Bottom of the lowest band, from local energies, in an oblique lattice with plane group p1

A particle in the infinite continuum has H = −∇² + V, where

V = −0.8 C₁ + 0.8 C₂ + 0.6 C₃
C₁ = cos x
C₂ = cos y
C₃ = sin(x + y)

The coordinates are the phases bᵢ·r of the cell's reciprocal basis, so ∇² = ∂x² + 0.5∂x∂y + 2∂y², with energies in units of ħ²b₁²/2m. Reciprocal vectors G = (h, j) have integer entries, and |G|² = h² + 0.5hj + 2j². Bound the least energy E₀, which is measured from V's mean.

Bounds are rounded outwards (lower ones down, upper ones up). Percentages come from the printed numbers.

Term by term V ≥ −(0.8×1 + 0.8×1 + 0.6×1) = −2.2, and subdividing the cell proves V ≥ v = −1.92. To improve on E₀ ≥ −1.92, write H = (∇ + ∇S)†·(∇ + ∇S) + ε, with S real and periodic. Here ε = V + ∇²S − |∇S|² is the local energy of exp(−S). The first term is nonnegative and annihilates exp(−S), so min ε ≤ E₀ ≤ max ε (Barta).

Build S from C₁, C₂ and C₃. Each symmetrized wave C below has −∇²C = tC, so its coefficient in ∇Cᵢ·∇Cⱼ is that in CᵢCⱼ times (tᵢ + tⱼ − t)/2.

wave | t | size at most
C₁ | 1 | 1
C₂ | 2 | 1
C₃ | 3.5 | 1
C₄ = sin x | 1 | 1
C₅ = sin y | 2 | 1
C₆ = cos(x − y) | 2.5 | 1
C₇ = cos(x + y) | 3.5 | 1
C₈ = cos 2x | 4 | 1
C₉ = sin(2x + y) | 7 | 1
C₁₀ = cos 2y | 8 | 1
C₁₁ = sin(x + 2y) | 10 | 1
C₁₂ = cos(2x + 2y) | 14 | 1

C₁² = 1/2 + (1/2) C₈, so |∇C₁|² = 1/2 − (1/2) C₈
C₁C₂ = (1/2) C₆ + (1/2) C₇, so ∇C₁·∇C₂ = (1/8) C₆ − (1/8) C₇
C₁C₃ = (1/2) C₅ + (1/2) C₉, so ∇C₁·∇C₃ = (5/8) C₅ − (5/8) C₉
C₂² = 1/2 + (1/2) C₁₀, so |∇C₂|² = 1 − C₁₀
C₂C₃ = (1/2) C₄ + (1/2) C₁₁, so ∇C₂·∇C₃ = (9/8) C₄ − (9/8) C₁₁
C₃² = 1/2 − (1/2) C₁₂, so |∇C₃|² = 7/4 + (7/4) C₁₂

For S = s₁C₁ + s₂C₂ + s₃C₃, ε has mean −0.5 s₁² − s₂² − 1.75 s₃², and its terms include C₁ times −0.8 − s₁, C₂ times 0.8 − 2 s₂ and C₃ times 0.6 − 3.5 s₃.

The coefficients −0.8, 0.4 and 6/35 would make ∇²S cancel V. Tuned for a term-by-term estimate, S = −0.22 C₁ + 0.28 C₂ + 0.17 C₃ gives
ε = −0.153175 − 0.58 C₁ + 0.24 C₂ + 0.005 C₃ − 0.1071 C₄ + 0.04675 C₅ + 0.0154 C₆ − 0.0154 C₇ + 0.0242 C₈ − 0.04675 C₉ + 0.0784 C₁₀ + 0.1071 C₁₁ − 0.050575 C₁₂.
The waves add up to at most 1.3167 in size, so E₀ ≥ −1.470.

Tuned for the true minimum, S = −0.38 C₁ + 0.23 C₂ + 0.14 C₃ gives
ε = −0.1594 − 0.42 C₁ + 0.34 C₂ + 0.11 C₃ − 0.07245 C₄ + 0.0665 C₅ + 0.02185 C₆ − 0.02185 C₇ + 0.0722 C₈ − 0.0665 C₉ + 0.0529 C₁₀ + 0.07245 C₁₁ − 0.0343 C₁₂.
At (0, π), ε ≈ −0.829, and subdivision proves −0.839 ≤ ε ≤ 0.79 everywhere.

Since min ε is concave in S, it can be maximized numerically, and then proved by subdivision. The listed waves join S in order of their terms' sizes in the last ε above. The shortfall is measured from the upper end of −0.4726 ≤ E₀ ≤ −0.4725, which Ritz's method and a Schur complement give in 415 fully symmetric functions (the ground state is positive, so it has that symmetry).

waves in S | rounded coefficients of C₁, C₂, C₃ | E₀ ≥ | relative shortfall | time
C₁, C₂ and C₃ | −0.38, 0.23, 0.14 | −0.837 | 77% | 23 ms
+ C₄, C₁₁ | −0.40, 0.30, 0.14 | −0.763 | 61% | 26 ms
+ C₅, C₈, C₉ | −0.57, 0.32, 0.12 | −0.604 | 28% | 38 ms
+ C₆, C₇, C₁₀, C₁₂ | −0.56, 0.32, 0.15 | −0.567 | 20% | 66 ms
+ 12 more from the previous row's ε | −0.59, 0.33, 0.15 | −0.526 | 11% | 0.1 s
+ 24 more from the previous row's ε | −0.61, 0.33, 0.17 | −0.502 | 6.2% | 0.4 s

Second-order perturbation theory gives −0.8²×(1/2)/1 − 0.8²×(1/2)/2 − 0.6²×(1/2)/3.5 ≈ −0.5314, which is provably too low, by about 12% of |E₀|.

Scale V by λ, and compare the first row's bound and relative shortfall with those of the Schur complement on the 9 functions of least t, which lowers λV among the rest to a floor proved afresh for each λ. Barta's bounds use the unrounded coefficients.

λ | E₀ at most | floor of λV | rounded coefficients in S | Barta | Schur
0.25 | −0.0329206 | −0.478 | −0.16, 0.084, 0.044 | −0.0933 (183%) | −0.0329293 (0.026%)
1 | −0.4725 | −1.92 | −0.38, 0.23, 0.14 | −0.837 (77%) | −0.4791 (1.4%)
4 | −4.22 | −7.65 | −0.75, 0.54, 0.37 | −5.09 (21%) | −5.20 (23%)
16 | −23.4 | −30.6 | −1.5, 1.2, 0.84 | −25.1 (7.3%) | −31.5 (35%)

Barta's bound is the higher only at λ = 4 and 16.